Finite-size gap criteria for a qutrit chain with a matrix-product ground state

On an infinite chain with the states |0⟩, |1⟩, |2⟩, Ω has amplitudes ⋯A(s₁)A(s₂)⋯, where
A(0) = [[1,−2], [0,0]]
A(1) = [[2,−2], [1,0]]
A(2) = [[1,0], [0,0]]
In H = Σhᵢ, each h projects 2 adjacent sites on the kernel of their density matrix in Ω. Bound the bulk gap Δ.

All bounds are rounded outwards (lower ones down, upper ones up). The percentage width comes from the printed bounds, as does the percentage after “at least”, which is rounded down.

The entries of A(s₁)A(s₂) give the 2-site states that occur in Ω:
(1,1): |00⟩ + |02⟩ + 2|10⟩ + 2|11⟩ + 2|12⟩ + |20⟩ + 2|21⟩ + |22⟩
(1,2): −2|00⟩ − 2|01⟩ − 4|10⟩ − 4|11⟩ − 2|20⟩ − 2|21⟩
(2,1): |10⟩ + 2|11⟩ + |12⟩
(2,2): −2|10⟩ − 2|11⟩
They span 4 of 9 dimensions. Products of length 2 span all 2×2 matrices and 3 sites have exactly 4 zero-energy states. So on any longer stretch those differ only by their end indices, and Ω is the infinite chain's only one. The range of h is the orthogonal complement, spanned by these orthogonal vectors (squared norms in brackets):
φ₁ = |00⟩ − |20⟩ (2)
φ₂ = |02⟩ − |22⟩ (2)
φ₃ = |00⟩ − |01⟩ + |20⟩ − |21⟩ (4)
φ₄ = |01⟩ + |02⟩ − |21⟩ + |22⟩ (4)
φ₅ = |01⟩ − |02⟩ + 2|10⟩ − 2|11⟩ + 2|12⟩ − |21⟩ − |22⟩ (16)

H² is H plus anticommutators, and only those of overlapping terms can be negative. Projectors obey {h₁,h₂} ≥ −c(h₁ + h₂), where c² is the largest eigenvalue x < 1 of h₁h₂. Its distinct blocks with such an x above 0:
On the 27 states connected to |000⟩ h₁ and h₂ have ranks 15 and 15; (32x − 3)(x − 1)⁷(4096x⁴ − 7232x³ + 4543x² − 1191x + 108) = 0; x = 0.674
So c ≤ 0.821: H² ≥ (1 − 2c)H has coefficient −0.642 and fails.

Finite-size criteria. Let εₘ be the least nonzero level of m consecutive terms. Here ε₅ ≥ 0.1112, so for weights wⱼ the translates of (Σwⱼhⱼ)² sum to at least ε₅(Σwⱼ)²H/5, by Cauchy–Schwarz. That sum counts the products of terms n apart with weight qₙ = Σwⱼwⱼ₊ₙ. Compared with q₁H², it lacks only products of commuting terms, which are ≥ 0, and h² = h bounds its excess.
Knabe's flat weights: w = (1, 1, 1, 1, 1), q = (5, 4, 3, 2, 1), so 4H² + H ≥ (5²/5)·0.1112H, which is empty unless ε₅ > 1/5.
Gosset and Mozgunov's j(m + 1 − j): w = (5, 8, 9, 8, 5), q = (259, 224, 154, 80, 25), so 224H² + 35H ≥ (35²/5)·0.1112H, which is empty unless ε₅ > 1/7.

The transfer map E(X) = ΣA(s)XA(s)ᵀ is [[6,−6,−6,8], [2,0,−2,0], [2,−2,0,0], [1,0,0,0]] on X₁₁,X₁₂,X₂₁,X₂₂. From (x − 2)(x − 4)(x² + 4) = 0 its top eigenvalue is λ = 4, with left eigenvector L = [[1,−1], [−1,2]] and right R = [[12,4], [4,3]]. The next in modulus is 2, so the correlation length is 1.44.

Upper bound. Superpose, with phases zˣ = e^(ikx), the states in which site x has B in place of A, where B(0) = 0, B(1) = 3e₂₁, B(2) = 2e₁₁ in matrix units eᵢⱼ. A term of H feels only the copies with B under it, and each φ contributes:
φ | N = ⟨φ|BA + zAB⟩ | tr(N†LNR)/‖φ‖²
φ₁ | −2e₁₁ + 4e₁₂ | 16
φ₂ | −2e₁₁ | 24
φ₃ | (−2+6z)e₁₁ | 120 − 72 cos k
φ₄ | (−2−2z)e₁₁ + 4e₁₂ | 20 + 8 cos k
φ₅ | (−6+10z)e₁₁ + 4e₁₂ + 4ze₂₁ | 57 − 42 cos k
The sum 237 − 106 cos k, over λ²tr(LR) = 160, is the energy per site: 131/160 at k = 0. Less their component 6/5 along Ω, copies 0,1,2,3 sites apart overlap by 129/25, 33/50, −27/50, 57/200, and the Fourier sum of all overlaps is the squared norm per site, 849/125. So Δ ≤ 0.121. The single mode Σₓe^(ikx)(Oₓ − ⟨O⟩)Ω with O = |1⟩⟨2| and k = 0 gives 25/124. Optimizing B on 1, 2, 3, 4, 5 sites (8, 24, 72, 216, 648 parameters, 2 s) gives Δ ≤ 0.118, 0.107, 0.106, 0.105, 0.105 at k = 0.

The lower bounds from each length follow, but no length makes a finite-size criterion positive. A semidefinite program also finds a γ for which H² − γH splits into positive m-term pieces and positive distant products, so Δ ≥ γ.
m | largest matrix | εₘ ≥ | unknowns in the program | γ | seconds
2 | 27 | 0.1790 | 15 | fails (≈ −0.23) | 0.01
3 | 81 | 0.1377 | 276 | 0.0549 | 0.1
4 | 243 | 0.1230 | 3003 | 0.0883 | 9
5 | 729 | 0.1112 | – | not run | 0.4

So 0.0883 ≤ Δ ≤ 0.105, a width of 16% of the upper bound. The level ε₅ exceeds Δ by at least 5.9%.

Multiplying A(0) by t and rebuilding h gives these brackets, from γ on 3 terms and B on 4 sites:
t | correlation length | Δ
1/3 | 2.04 | 0.00199 to 0.0139
1/2 | 1.90 | 0.0124 to 0.0306
1 | 1.44 | 0.0549 to 0.105
2 | 1.06 | 0.143 to 0.174
3 | 0.723 | 0.186 to 0.198